Eight quantum particles joined as a ring of eight: bounds from springs

Eight distinguishable particles of mass 1, except that number 8 has mass 2, move in the three-dimensional continuum at zero total momentum. They are bonded along 12, 18, 23, 34, 45, 56, 67, 78, and H = Σpᵢ²/2mᵢ + Σ_bonds v(r), with ħ = 1. Bound the ground-state energy E for v = −1/√r and v = r.

Bounds are rounded outwards (lower ones down, upper ones up), and the constants in their formulas in the safe direction. Percentages come from the printed numbers.

If the kinetic energy is at least Σap², with each p conjugate to its bond, then E is at least the sum of the lowest levels e(a) of ap² + v. The naive split divides each particle's 1/2m equally among its bonds. Any springs kr²/2 on the bonds give a split that wastes nothing: if their ground state has ⟨r²⟩ = (3/2)D on a bond, then a = kD²/2 and p = Σₗ⟨rₗ·r⟩pₗ/⟨r²⟩ (optimized Hall–Post). In the tables D, a and e are rounded down in turn, and sums count each bond of a row. For k = 1 the normal modes' z = ω² solve (z − 2)(z − 3)(z² − 4z + 2)(z³ − 6z² + 9z − 3) = 0, and are 0.468, 0.586, 1.65, 2, 3, 3.41, 3.88, so Σω = ΣD ≈ 9.70.
bonds | naive a | D | a
12, 67 | 1/4 + 1/4 = 1/2 | 1.249451 | 0.780563
18, 78 | 1/4 + 1/8 = 3/8 | 1.087497 | 0.591324
23, 56 | 1/4 + 1/4 = 1/2 | 1.255626 | 0.788298
34, 45 | 1/4 + 1/4 = 1/2 | 1.256735 | 0.789691

For v = −1/√r, scaling gives e(a) ≥ −0.438042/a^(1/3). The best springs obey k ∝ 1/D^(5/4), solved by iteration (0.07 s) and rounded.
bond | naive e | e at k = 1 | tuned k | D | a | e
12 (×2) | −0.5519 | −0.47576 | 0.71 | 1.46401 | 0.76088 | −0.47982
18 (×2) | −0.6075 | −0.52189 | 1 | 1.11208 | 0.61836 | −0.51417
23 (×2) | −0.5519 | −0.47419 | 0.68 | 1.51518 | 0.78056 | −0.47576
34 (×2) | −0.5519 | −0.47392 | 0.67 | 1.52941 | 0.78359 | −0.47514
Summing over bonds gives E ≥ −4.5264 (naive), −3.89152 (k = 1) and −3.88978 (tuned k). Parabolas α + 0.0286 kr²/2 that touch v lie above it, so envelope theory gives Σα + (3/2)Σω ≤ −5.3359 + 12.6197 × √0.0286, and E ≤ −3.2017. A Gaussian with variances sD has ⟨H⟩ ≤ 3.1550/s − 6.3358/s^(1/4), so E ≤ −3.7766 at s = 2.51. Write it as exp(−ρ²/4s). Any function of this hyperradius ρ sees at most −0.60096∇² − 13.357/√ρ in 21 dimensions, the operator that reproduces those terms, so E ≤ −3.7941.
Thus −3.88978 ≤ E ≤ −3.7941. Relative to the best upper bound, the three splits fall short by 19%, 2.6% and 2.5%, and the envelope misses by 16%. Tuning the springs closes 2% of the gap left at k = 1.

For v = r, scaling gives e(a) ≥ 2.3381 a^(1/3). The best springs obey k ∝ 1/√D, solved by iteration (0.08 s) and rounded.
bond | naive e | e at k = 1 | tuned k | D | a | e
12 (×2) | 1.855 | 2.15277 | 0.92 | 1.298650 | 0.775786 | 2.14837
18 (×2) | 1.686 | 1.96247 | 1 | 1.093874 | 0.598280 | 1.97014
23 (×2) | 1.855 | 2.15986 | 0.91 | 1.314437 | 0.786123 | 2.15787
34 (×2) | 1.855 | 2.16113 | 0.91 | 1.316414 | 0.788490 | 2.16004
Summing over bonds gives E ≥ 14.502 (naive), 16.87246 (k = 1) and 16.87284 (tuned k). Parabolas α + 0.719 kr²/2 that touch v lie above it, so envelope theory gives Σα + (3/2)Σω ≤ 5.960 + 14.049 × √0.719, and E ≤ 17.873. A Gaussian with variances sD has ⟨H⟩ ≤ 3.5121/s + 14.296 √s, so E ≤ 16.922 at s = 0.623. Functions of its hyperradius see at most −0.66898∇² + 3.1570 ρ in 21 dimensions, so E ≤ 16.913.
Thus 16.87284 ≤ E ≤ 16.913. Relative to the best upper bound, the three splits fall short by 14%, 0.24% and 0.24%, and the envelope misses by 5.7%. Tuning the springs closes under 1% of the gap left at k = 1.